Ising model on the square-kagome lattice: how to share the energy among clusters

The infinite square-kagome lattice has sites (−1,−1), (1,−1), (−1,1), (1,1) of type A and (3,0), (0,3) of type B, repeated with periods (6,0) and (0,6), with metric R² = x² + y². Each site has a spin σ = ±1, and H = Σ J σᵢσⱼ, counting each pair once, with couplings labelled by symmetry class.

class | R² | example | pairs per site
1 | 4 | (−1,1) to (1,1), A–A | 2/3
2 | 5 | (1,1) to (3,0), A–B | 4/3
3 | 8 | (−1,−1) to (1,1), A–A | 1/3

Bound the ground-state energy per site, E₀, for (J₁, J₂, J₃) = (3, 2, 1), (10, 9, 2) and (20, −13, 12).

With spatial averages C = ⟨σᵢσⱼ⟩, the energy per site is E = (2/3)J₁C₁ + (4/3)J₂C₂ + (1/3)J₃C₃. If a cluster's energy ε averages to E over its symmetry images, then E₀ ≥ min ε. Equal shares divide each coefficient by the number of such terms in the cluster. Optimized shares, from a linear program, move weight between terms that are congruent under the lattice's symmetries. Consistent marginals also allow differences of congruent products that are not in H, which average to zero too. Every bound is checked exactly on all states. The clusters need not be nested, and a site's letter also stands for its value.

sites | cluster | terms in C₁, C₂, C₃ | states up to symmetry
6 | a (−1,−1), b (1,−1), c (−3,0), d (3,0), e (−1,1), f (1,1) | 4, 4, 2 | 24
8 | a (0,−3), b (−1,−1), c (1,−1), d (−3,0), e (3,0), f (−1,1), g (1,1), k (0,3) | 4, 8, 2 | 51
9 | a (−1,−1), b (1,−1), c (5,−1), d (7,−1), e (3,0), f (−1,1), g (1,1), k (5,1), l (7,1) | 8, 4, 4 | 152
11 | a (−1,−1), b (1,−1), c (5,−1), d (7,−1), e (−3,0), f (3,0), g (9,0), k (−1,1), l (1,1), m (5,1), o (7,1) | 8, 8, 4 | 576

The 6-site cluster can be checked by hand. The table below lists its states up to symmetry and a flip of all spins, with their sums of the terms in C₁, C₂, C₃, and their energies.
For (3, 2, 1), equal shares for (C₁, C₂, C₃) are (1/2, 2/3, 1/6), which gives ε₁ ≥ −3. Adding −(1/3)(ab + ef) + (1/3)(ae + bf), which averages to 0, gives ε₁′ ≥ −5/3.
For (10, 9, 2), equal shares are (5/3, 3, 1/3), which gives ε₂ ≥ −38/3. Adding −(3/2)(ab + ef) + (3/2)(ae + bf), which averages to 0, gives ε₂′ ≥ −20/3.
For (20, −13, 12), equal shares are (10/3, −13/3, 2), which gives ε₃ ≥ −64/3. Adding −(13/6)(ab + ef) + (13/6)(ae + bf), which averages to 0, gives ε₃′ ≥ −38/3.

abcdef | sums of its terms | 6ε₁ | 3ε₁′ | 3ε₂ | 3ε₂′ | 3ε₃ | 3ε₃′
++++++ | 4, 4, 2 | 30 | 15 | 58 | 58 | 0 | 0
+++++− | 0, 2, 0 | 8 | 4 | 18 | 18 | −26 | −26
++++−− | 0, 0, −2 | −2 | −5 | −2 | −20 | −12 | −38
+++−++ | 4, 0, 2 | 14 | 7 | 22 | 22 | 52 | 52
+++−+− | 0, 2, 0 | 8 | 4 | 18 | 18 | −26 | −26
+++−−+ | 0, −2, 0 | −8 | −4 | −18 | −18 | 26 | 26
+++−−− | 0, 0, −2 | −2 | −5 | −2 | −20 | −12 | −38
++−−++ | 4, −4, 2 | −2 | −1 | −14 | −14 | 104 | 104
++−−+− | 0, −2, 0 | −8 | −4 | −18 | −18 | 26 | 26
+−+++− | 0, 0, −2 | −2 | 3 | −2 | 16 | −12 | 14
+−++−+ | −4, 0, 2 | −10 | −5 | −18 | −18 | −28 | −28
+−+−+− | 0, 4, −2 | 14 | 11 | 34 | 52 | −64 | −38
+−+−−+ | −4, 0, 2 | −10 | −5 | −18 | −18 | −28 | −28
+−−++− | 0, −4, −2 | −18 | −5 | −38 | −20 | 40 | 66

For (3, 2, 1), take σ = −1 only where 2x + y ≡ 0, 1, 5 mod 6 (6-site cell). Its moments (C₁, C₂, C₃) are (−1, 0, 1), so E₀ ≤ −5/3. The table gives a lowest state of each cluster under equal shares, and its lower bounds. Gaps, in brackets, are relative to the ordering energy (a uniformly random configuration’s energy minus this one’s), 5/3. Consistent marginals gain nothing over optimized shares on these clusters. An entry “same” repeats the bound to its left.

sites | lowest state | equal | optimized
6 | +−−++− | −3 (80%) | −5/3
8 | ++−++−++ | −5/3 | same
9 | +−−+++−−+ | −3 (80%) | −5/3
11 | +−−+−+−+−−+ | −3 (80%) | −5/3

So E₀ = −5/3. On 6 sites equal shares pick +−−++−, which, averaged over the cluster's symmetries, gives ⟨ae⟩ = 1 but ⟨ab⟩ = −1, although these are congruent.

For (10, 9, 2), take σ = +1 only at (1,−1), (−3,0), (1,1), (5,1), (−1,5), with periods (6,6), (6,−6) (12-site cell). Its moments are (0, −1/2, −1), so E₀ ≤ −20/3. Gaps, in brackets, are relative to the ordering energy, 20/3. Consistent marginals gain nothing over optimized shares on these clusters.

sites | lowest state | equal | optimized
6 | +−−++− | −38/3 (90%) | −20/3
8 | ++−−++−+ | −20/3 | same
9 | +−−+++−−+ | −38/3 (90%) | −20/3
11 | +−−+−+−+−−+ | −38/3 (90%) | −20/3

So E₀ = −20/3.

For (20, −13, 12), take σ = −1 only at (−1,1), (1,1), (0,3), (−1,5), (1,5), with periods (6,6), (6,−6) (12-site cell). Its moments are (0, 1/2, −1), so E₀ ≤ −38/3. Gaps, in brackets, are relative to the ordering energy, 38/3. Consistent marginals gain nothing over optimized shares on these clusters.

sites | lowest state | equal | optimized
6 | +−+−+− | −64/3 (68%) | −38/3
8 | +++++−−− | −38/3 | same
9 | +−−+−+−−+ | −64/3 (68%) | −38/3
11 | +−−++−++−−+ | −64/3 (68%) | −38/3

So E₀ = −38/3.

The linear programs for the two largest clusters took 0.06 s on 9 sites and 0.2 s on 11 sites.